The dipole moment μ_z of H₂GaNH₂ from density matrices under an energy cap

H₂GaNH₂ has the twofold axis z pointing from Ga to N, and its two ends twisted by τ from the planar (yz) form. It has Ga–H = 1.57 Å, Ga–N = 1.82 Å, N–H′ = 1.01 Å, ∠HGaN = 117°, ∠H′NGa = 124° and τ = 0°. Ĥ is the Coulomb Hamiltonian of 8 electrons (34 more are frozen) in 8 orbitals: 10a₁² 11a₁² 5b₂² 4b₁² of Hartree–Fock (RHF) in cc-pVDZ, and the lowest 4 of the 6 virtual combinations closest to the STO-3G space. Its rounded integrals define a finite-basis problem, not the continuum one. Energies are in mEh, with totals counted from E(RHF) = −1979.997 Eh. The Fock levels are 10a₁ −610 (42% on Ga), 11a₁ −474, 5b₂ −422 (60% on H), 4b₁ −387 (89% on N), 5b₁ 185 (90% on Ga), 12a₁ 330 (46% on Ga), 13a₁ 448 (61% on Ga) and 6b₂ 534 (48% on Ga). Percentages are uncertified weights of orbitals on sets of like atoms and, below, of vectors in excitations i → a of the RHF determinant (only the largest are listed).

ψ is the lowest of 492 ¹A₁ states (in C₂v), and A is the dipole moment μ_z, Σqz over all charges q, about the centre of nuclear charge (in D). Operators are projected on these states. Enclose ⟨A⟩ in ψ by semidefinite programs over the 352 elements of the one- and two-electron density matrices, given the electron number N, the spin S and an upper bound U on the energy. Bounds are rounded outwards. Widths are taken from the printed bounds; other table entries, intermediate steps and diagnostics use unrounded values.

The one-electron matrix of A has the rounded eigenvalues −7.01, −6.88, −1.78, −0.84, 1.74, 5.04, 5.15, 5.41, and the frozen electrons add 7.05. Filling the unrounded ones from either end with 4 pairs gives A₋ = −26 ≤ A ≤ A₊ = 41.8. Shell by shell, RHF gives 7.052 (frozen electrons) − 2×1.386 (10a₁) + 2×0.368 (11a₁) + 2×4.262 (5b₂) − 2×6.336 (4b₁) ≈ 0.87. Every state has ⟨O†O⟩ ≥ 0 for O ~ aa (D), a†a† (Q) and a†a (G), and ⟨O†O + OO†⟩ ≥ 0 for aaa (T1) and a†aa (T2). For O ~ a†a that keep its spin and spatial symmetry, the eigenstate ψ also obeys 8 Brillouin equations ⟨[Ĥ, O]⟩ = 0 (B) and, being the lowest, stability, ⟨[O†, [Ĥ, O]]⟩ ≥ 0 (St). So ⟨A⟩ lies between the extremes of A over all density matrices that pass these tests and have ⟨Ĥ⟩ ≤ U; no gap is needed. With U = −35.81, from full CI, verified dual solutions give these intervals, whose widths are in units of 0.300, the distance from RHF's 0.868 to the uncertified true 1.168:
conditions | largest block | seconds | energy ≥ | ⟨A⟩ | width
D and occupations ≤ 2 | 16 | 0.20 | −2949 | [−20.8, 29.6] | 170
DQ | 16 | 0.26 | −121 | [−2.3, 7.6] | 33
DQG | 24 | 0.62 | −47 | [−0.3, 2.9] | 11
DQG + B | 24 | 0.55 | −47 | [0.7, 2.0] | 4.3
DQG + T1 + T2 | 160 | 20 | −36.00 | [0.96, 1.39] | 1.4
DQG + T1 + T2 + B | 160 | 19 | −36.00 | [1.10, 1.25] | 0.50

B removes 59% of the DQG width. It cannot raise the energy bound, since the relaxed set is closed under orbital rotations. T1 and T2 take the distance from that bound to U from 11.19 to 0.19, for which a square-root law predicts a width of 3.2×√(0.19/11.19) ≈ 0.42; it is 0.43. Keeping occupations between 0 and 2, DQG + B gives [0.6, 2.1] without D, [0.7, 2.2] without Q and [0.2, 6.4] without G.

On states of this N and S, with the squares O†O sorted by O's spin, the DQG certificates read, with rounded multipliers, A + 0.3 ⪰ 0.0710(U − Ĥ) + squares, whose mean in ψ includes 57% from singlet G, 18% from triplet G and 12% from singlet D; and 2.9 − A ⪰ 0.0764(U − Ĥ) + squares, whose mean in ψ includes 64% from singlet G, 13% from singlet Q and 12% from triplet G. DQG's extreme one-electron density matrices (uncertified) differ most in:
element | of A | at the minimum | in ψ | at the maximum
4b₁–5b₁ | 2.09 | −0.040 | 0.062 | 0.214
11a₁–12a₁ | 2.18 | −0.099 | −0.014 | 0.045
11a₁–13a₁ | 2.1 | −0.081 | −0.003 | 0.046
5b₂–6b₂ | 1.99 | −0.065 | 0.001 | 0.061
The minimum has |⟨[Ĥ, O]⟩| = 130 for the rotation of 11a₁ into 12a₁, and a violated doublet T2 condition, led by a†(5b₁) a(5b₁) a(10a₁). The maximum has |⟨[Ĥ, O]⟩| = 140 for the rotation of 4b₁ into 5b₁, and a violated doublet T2 condition, led by a†(5b₂) a(5b₂) a(12a₁).

Looser caps give these intervals, beside the extremes over genuine states under the same cap:
cap U | all ¹A₁ states (uncertified) | DQG | DQG + B | DQG + B + St
none | – | [−26.0, 41.8] | [−22.0, 36.8] | [−10.2, 22.8]
0 (RHF) | [−1.7, 4.2] | [−2.0, 4.8] | [0.2, 3.1] | [0.2, 3.1]
−34.3 (CISD) | [0.6, 1.8] | [−0.5, 3.1] | [0.7, 2.1] | [0.7, 2.1]
−35.81 (full CI) | [1.120, 1.217] | [−0.3, 2.9] | [0.7, 2.0] | [0.7, 2.0]

Under the RHF cap, DQG + B gives a narrower interval than perfect knowledge of which density matrices belong to states would. With no cap, B and St leave 49% of DQG's interval, and B alone 87%. The RHF value, 0.868, is first excluded by DQG + T1 + T2, and DQG + T1 + T2 + B proves that correlation in this space raises ⟨A⟩ by 0.23 to 0.39 D. ⟨A⟩ is positive, as DQG + B is the first to prove.